A lower bound worked in full for singlet nitroxyl (HNO), (4e, 4o)

The model geometry, chosen for the singlet, is Cs, with these bond lengths in Å: N–O 1.19; N–H 1.07. Angle: H–N–O 109°. H is the Coulomb Hamiltonian of 4 electrons in the 4 natural orbitals of a ¹A′ CASSCF/def2-TZVP solution, with 6 inner orbitals (6 a′) kept full.

Orbitals (Cs labels; main atomic weights):
1 (a′): σ(N–H); N 2p 55%, H 1s 38%
2 (a″): π(N–O); O 2p 56%, N 2p 43%
3 (a″): π*(N–O); N 2p 56%, O 2p 43%
4 (a′): σ*(N–H); H 1s 56%, N 2p 28%

With E_pq = Σ_σ a†_pσ a_qσ, and leaving out the constant energy of the nuclei and inner orbitals, H = Σ h_pq E_pq + ½ Σ (pq|rs)(E_pq E_rs − δ_qr E_ps). The integrals below, rounded to whole millihartrees (mEh), define this finite model, whose lower bounds say nothing about the continuum. Those not related to them by permutation symmetry are zero.
h₁₁ = −2297, h₂₂ = −2043, h₃₃ = −1762, h₄₄ = −1450, h₁₄ = 250, h₂₃ = 152
(11|11) = 723, (22|22) = 587, (33|33) = 641, (44|44) = 750, (11|22) = 433, (11|33) = 476, (11|44) = 710, (22|33) = 598, (22|44) = 429, (33|44) = 478
(12|12) = 13, (13|13) = 20, (14|14) = 198, (23|23) = 201, (24|24) = 10, (34|34) = 18
(11|14) = −52, (11|23) = −114, (12|13) = −15, (12|24) = −9, (12|34) = 12, (13|24) = 11, (13|34) = −16, (14|22) = −102, (14|23) = 52, (14|33) = −127, (14|44) = −48, (22|23) = 51, (23|33) = 23, (23|44) = −121, (24|34) = −13

Enclose its lowest singlet energy E by a trial state and a certificate short enough to check.

Energy bounds are rounded outwards (lower ones down, upper ones up), and floors on eigenvalues and the certificate's constant are rounded down. Gaps come from the printed energies.

The determinant Φ with occupations |2200⟩ has E₀ = 2h₁₁ + 2h₂₂ + (11|11) + (22|22) + 4(11|22) − 2(12|12) = −5664. These orthogonal functions have its spin:
E₃₂²Φ/2, with coupling to Φ (23|23) = 201, lies −2h₂₂ + 2h₃₃ − (22|22) + (33|33) − 4(11|22) + 4(11|33) + 2(12|12) − 2(13|13) = 774 above it
E₄₁²Φ/2, with coupling to Φ (14|14) = 198, lies −2h₁₁ + 2h₄₄ − (11|11) + (44|44) − 4(11|22) + 4(22|44) + 2(12|12) − 2(24|24) = 1711 above it
E₃₂E₄₁Φ, with squared norm 4 and coupling to Φ −2(13|24) + 4(14|23) = 186
E₃₁²E₄₂²Φ/4, with coupling to Φ 0
On Φ and these, H − E₀ has the lower triangle [0; 201, 774; 198, 0, 1711; 186, 184, 184, 6418; 0, 198, 201, 186, 2507]. The coefficients 1, −0.24, −0.11, −0.02, 0.03 give E ≤ −5664 − 79.196/1.0722 ≤ −5737.86. Full CI, which is numerically exact, gives E ≤ −5738.909, so the correlation energy E₀ − E is 74.909 mEh.

On 4 electrons, H is a sum over pairs of K = (h + h′)/3 + v, where h and h′ act on the pair's two electrons and v is their repulsion. A singlet has on average 3 singlet and 3 triplet pairs. Each costs at least K's lowest eigenvalue for its spin (the D condition). The normalized pair 11 has 2×(−2297)/3 + 723 = −808.3, and 12 has (−2297 − 2043)/3 + 433 ± 13. Here are K's blocks, as rounded lower triangles, each with a floor on its eigenvalues that was proved by exact elimination.
Singlet 11, 14, 22, 23, 33, 44: [−808.3; 44.3, −341.0; 13.0, −12.7, −775.0; −21.2, 23.0, 143.8, −469.3; 20.0, −22.6, 201.0, 104.2, −533.7; 198.0, 50.0, 10.0, −18.4, 18.0, −216.7] ≥ −904.3
Singlet 12, 13, 24, 34: [−1000.7; −78.3, −857.0; −27.7, 64.0, −725.3; 63.0, −59.7, −83.3, −574.7] ≥ −1037.9
Triplet 12, 13, 24, 34: [−1026.7; −48.3, −897.0; 9.7, −40.0, −745.3; −41.0, 27.7, −57.3, −610.7] ≥ −1045.1
Triplet 14, 23: [−737.0; 1.0, −871.3] ≥ −871.4
So E ≥ −3×1037.9 − 3×1045.1 = −6249.0, a gap of 681% of the correlation energy.

Holes give the Q condition. The full shell has the Fock elements F₁₁ = −2297 + 723 + 2×433 − 13 + 2×476 − 20 + 2×710 − 198 = 1433, F₂₂ = −2043 + 587 + 2×433 − 13 + 2×598 − 201 + 2×429 − 10 = 1240, F₃₃ = −1762 + 641 + 2×476 − 20 + 2×598 − 201 + 2×478 − 18 = 1744, F₄₄ = −1450 + 750 + 2×710 − 198 + 2×429 − 10 + 2×478 − 18 = 2308, F₁₄ = −283 and F₂₃ = −216, and the energy tr(h + F) = −827. Its 4 holes have −F for h and the same repulsion, and form 3 singlet and 3 triplet pairs.
Singlet 11, 14, 22, 23, 33, 44: [−232.3; 59.9, −339.0; 13.0, −12.7, −239.7; −21.2, 23.0, 173.9, −195.7; 20.0, −22.6, 201.0, 134.4, −521.7; 198.0, 65.5, 10.0, −18.4, 18.0, −788.7] ≥ −857.0
Singlet 12, 13, 24, 34: [−445.0; −57.0, −563.0; −16.7, 64.0, −743.7; 63.0, −48.7, −62.0, −854.7] ≥ −889.0
Triplet 12, 13, 24, 34: [−471.0; −27.0, −603.0; −1.3, −40.0, −763.7; −41.0, 16.7, −36.0, −890.7] ≥ −904.0
Triplet 14, 23: [−735.0; 1.0, −597.7] ≥ −735.1
So E ≥ −827 − 3×889.0 − 3×904.0 = −6206.0, a gap of 624%.

Subtracting squares first does better. Let γ_pq = ⟨E_pq⟩ and Γ_pq,rs = Σ_στ ⟨a†_pσ a†_qτ a_sτ a_rσ⟩ = Γ_qp,sr = Γ_rs,pq in a real state, so that ⟨H⟩ = Σ h_pq γ_pq + ½ Σ (pr|qs) Γ_pq,rs. ‖B‖² is ⟨B†B⟩ summed over any spin components, P†_pq = a†_p↑a†_q↓ + a†_q↑a†_p↓ (one term if p = q), and σ_pq = a†_p σ a_q with Pauli's matrices.
s₁ = ‖P†₂₂ + 0.49P†₂₃ + 0.24P†₃₃‖² = 1.5378 − 1.2401γ₂₂ − 0.2977γ₃₃ − 1.2152γ₂₃ + 0.5Γ₂₂,₂₂ + 0.2401Γ₂₃,₂₃ + 0.2401Γ₂₃,₃₂ + 0.0288Γ₃₃,₃₃ + 0.98Γ₂₂,₂₃ + 0.24Γ₂₂,₃₃ + 0.2352Γ₂₃,₃₃
s₂ = ‖E₁₄ + 0.28E₂₃ + 0.14E₃₂ + 0.14E₄₁‖² = 0.0196γ₁₁ + 0.0196γ₂₂ + 0.0784γ₃₃ + γ₄₄ + 1.0196Γ₁₄,₄₁ + 0.098Γ₂₃,₃₂ + 0.28Γ₁₁,₄₄ + 0.3584Γ₁₂,₄₃ + 0.5992Γ₁₃,₄₂ + 0.0784Γ₂₂,₃₃
s₃ = ‖P†₁₁ + 0.12P†₄₄ + 0.05P†₂₂ + 0.05P†₃₃‖² = 1.0194 − γ₁₁ − 0.0025γ₂₂ − 0.0025γ₃₃ − 0.0144γ₄₄ + 0.5Γ₁₁,₁₁ + 0.00125Γ₂₂,₂₂ + 0.00125Γ₃₃,₃₃ + 0.0072Γ₄₄,₄₄ + 0.05Γ₁₁,₂₂ + 0.05Γ₁₁,₃₃ + 0.12Γ₁₁,₄₄ + 0.0025Γ₂₂,₃₃ + 0.006Γ₂₂,₄₄ + 0.006Γ₃₃,₄₄
s₄ = ‖E₁₂ − 0.77E₁₃ + 0.1E₄₃‖² = γ₂₂ + 0.6029γ₃₃ − 1.54γ₂₃ + Γ₁₂,₂₁ + 0.5929Γ₁₃,₃₁ + 0.01Γ₃₄,₄₃ − 1.54Γ₁₂,₃₁ + 0.2Γ₁₃,₂₄ − 0.154Γ₁₃,₃₄
s₅ = ‖E₁₃ + 0.71E₁₂ + 0.57E₄₃‖² = 0.5041γ₂₂ + 1.3249γ₃₃ + 1.42γ₂₃ + 0.5041Γ₁₂,₂₁ + Γ₁₃,₃₁ + 0.3249Γ₃₄,₄₃ + 1.42Γ₁₂,₃₁ + 0.8094Γ₁₃,₂₄ + 1.14Γ₁₃,₃₄
s₆ = ‖σ₁₄ − 0.12σ₄₁ − 0.04σ₃₂‖² = 0.0432γ₁₁ + 0.0048γ₂₂ + 3γ₄₄ − 2.0288Γ₁₄,₁₄ − 1.0144Γ₁₄,₄₁ − 0.0032Γ₂₃,₂₃ − 0.0016Γ₂₃,₃₂ + 0.72Γ₁₁,₄₄ + 0.16Γ₁₂,₃₄ + 0.08Γ₁₂,₄₃ − 0.0192Γ₁₃,₂₄ − 0.0096Γ₁₃,₄₂
s₇ = ‖E₂₃ − 0.31E₁₄ + 0.22E₃₂ + 0.03E₄₁‖² = 0.0009γ₁₁ + 0.0484γ₂₂ + γ₃₃ + 0.0961γ₄₄ + 0.097Γ₁₄,₄₁ + 1.0484Γ₂₃,₃₂ − 0.0186Γ₁₁,₄₄ − 0.0764Γ₁₂,₄₃ − 0.6068Γ₁₃,₄₂ + 0.44Γ₂₂,₃₃
s₈ = ‖P†₁₄ + 0.36P†₁₁‖² = 2.1296 − 1.1296γ₁₁ − γ₄₄ − 0.72γ₁₄ + 0.0648Γ₁₁,₁₁ + Γ₁₄,₁₄ + Γ₁₄,₄₁ + 0.72Γ₁₁,₁₄
s₉ = ‖P†₂₃ − 0.49P†₁₁‖² = 2.2401 − 0.2401γ₁₁ − γ₂₂ − γ₃₃ + 0.12005Γ₁₁,₁₁ + Γ₂₃,₂₃ + Γ₂₃,₃₂ − 0.98Γ₁₁,₂₃
s₁₀ = ‖σ₂₂ + 0.52σ₁₄‖² = 3γ₂₂ + 0.8112γ₄₄ − 0.5408Γ₁₄,₁₄ − 0.2704Γ₁₄,₄₁ − 3Γ₂₂,₂₂ − 2.08Γ₁₂,₂₄ − 1.04Γ₁₂,₄₂

In ⟨H⟩ − 279.7s₁ − 268s₂ − 192s₃ − 24s₄ − 8s₅ − 85s₆ − 106s₇ − 113.4s₈ − 34.4s₉ − 7.2s₁₀, these coefficients change:
constant: −1.5378×279.7 − 1.0194×192 − 2.1296×113.4 − 2.2401×34.4 ≥ −944.41
γ₁₁: −2297 − 0.0196×268 + 192 − 0.0432×85 − 0.0009×106 + 1.1296×113.4 + 0.2401×34.4 ≈ −1977.66
γ₂₂: −2043 + 1.2401×279.7 − 0.0196×268 + 0.0025×192 − 24 − 0.5041×8 − 0.0048×85 − 0.0484×106 + 34.4 − 3×7.2 ≈ −1721.69
γ₃₃: −1762 + 0.2977×279.7 − 0.0784×268 + 0.0025×192 − 0.6029×24 − 1.3249×8 − 106 + 34.4 ≈ −1795.93
γ₄₄: −1450 − 268 + 0.0144×192 − 3×85 − 0.0961×106 + 113.4 − 0.8112×7.2 ≈ −1872.86
γ₁₄: 500 + 0.72×113.4 ≈ 581.65
γ₂₃: 304 + 1.2152×279.7 + 1.54×24 − 1.42×8 ≈ 669.49
Γ₁₁,₁₁: 361.5 − 0.5×192 − 0.0648×113.4 − 0.12005×34.4 ≈ 254.02
Γ₁₂,₂₁: 13 − 24 − 0.5041×8 ≈ −15.03
Γ₁₃,₃₁: 20 − 0.5929×24 − 8 ≈ −2.23
Γ₁₄,₁₄: 710 + 2.0288×85 − 113.4 + 0.5408×7.2 ≈ 772.94
Γ₁₄,₄₁: 198 − 1.0196×268 + 1.0144×85 − 0.097×106 − 113.4 + 0.2704×7.2 ≈ −110.76
Γ₂₂,₂₂: 293.5 − 0.5×279.7 − 0.00125×192 + 3×7.2 = 175.01
Γ₂₃,₂₃: 598 − 0.2401×279.7 + 0.0032×85 − 34.4 ≈ 496.72
Γ₂₃,₃₂: 201 − 0.2401×279.7 − 0.098×268 + 0.0016×85 − 1.0484×106 − 34.4 ≈ −37.81
Γ₃₃,₃₃: 320.5 − 0.0288×279.7 − 0.00125×192 ≈ 312.2
Γ₃₄,₄₃: 18 − 0.01×24 − 0.3249×8 ≈ 15.16
Γ₄₄,₄₄: 375 − 0.0072×192 ≈ 373.62
Γ₁₁,₁₄: −104 − 0.72×113.4 ≈ −185.65
Γ₁₁,₂₂: 13 − 0.05×192 = 3.4
Γ₁₁,₂₃: −30 + 0.98×34.4 ≈ 3.71
Γ₁₁,₃₃: 20 − 0.05×192 = 10.4
Γ₁₁,₄₄: 198 − 0.28×268 − 0.12×192 − 0.72×85 + 0.0186×106 ≈ 40.69
Γ₁₂,₂₄: −18 + 2.08×7.2 ≈ −3.02
Γ₁₂,₃₁: −30 + 1.54×24 − 1.42×8 = −4.4
Γ₁₂,₃₄: 22 − 0.16×85 = 8.4
Γ₁₂,₄₂: −204 + 1.04×7.2 ≈ −196.51
Γ₁₂,₄₃: 104 − 0.3584×268 − 0.08×85 + 0.0764×106 ≈ 9.25
Γ₁₃,₂₄: 24 − 0.2×24 − 0.8094×8 + 0.0192×85 ≈ 14.36
Γ₁₃,₃₄: −32 + 0.154×24 − 1.14×8 ≈ −37.42
Γ₁₃,₄₂: 104 − 0.5992×268 + 0.0096×85 + 0.6068×106 ≈ 8.55
Γ₂₂,₂₃: 102 − 0.98×279.7 ≈ −172.11
Γ₂₂,₃₃: 201 − 0.24×279.7 − 0.0784×268 − 0.0025×192 − 0.44×106 ≈ 65.74
Γ₂₂,₄₄: 10 − 0.006×192 ≈ 8.85
Γ₂₃,₃₃: 46 − 0.2352×279.7 ≈ −19.79
Γ₃₃,₄₄: 18 − 0.006×192 ≈ 16.85
Sharing each, unrounded, among its equal moments gives new integrals, and a new K.
Singlet 11, 14, 22, 23, 33, 44: [−810.40; 5.82, −621.33; 3.40, −12.73, −797.77; 2.62, 23.00, 36.10, −713.64; 10.40, −22.63, 65.74, 143.81, −572.88; 40.69, 69.21, 8.85, −18.38, 16.85, −501.34] ≥ −816.07
Singlet 12, 13, 24, 34: [−815.15; −4.62, −784.10; −2.83, 11.45, −759.18; 8.82, −48.77, −22.42, −729.77] ≥ −816.09
Triplet 12, 13, 24, 34: [−785.08; −0.22, −779.64; −0.20, 2.90, −779.18; −0.42, 11.35, 3.58, −760.09] ≥ −785.10
Triplet 14, 23: [−399.80; 1.00, −638.01] ≥ −638.02
So E ≥ −944.41 − 3×816.09 − 3×785.10 = −5747.98, a gap of 12%, and with the short trial state −5747.98 ≤ E ≤ −5737.86.

What each square buys, with the weights optimized afresh each time:
square | E ≥ with those up to it | E ≥ with all but it
s₁ | −5873.9 | −5907.3
s₂ | −5841.0 | −5812.3
s₃ | −5804.2 | −5816.5
s₄ | −5783.5 | −5769.6
s₅ | −5776.0 | −5749.0
s₆ | −5774.8 | −5756.7
s₇ | −5770.7 | −5760.5
s₈ | −5763.7 | −5770.7
s₉ | −5754.4 | −5756.9
s₁₀ | −5747.7 | −5754.4

A semidefinite program over all squares of aa, a†a† and a†a (DQG) certifies −5740.904 (a gap of 2.7%, in 0.02 s). Adding T1 and T2′, the sums of two squares of cubic operators whose three-electron terms cancel, gives −5738.929 (a gap of 0.027%, in 0.07 s).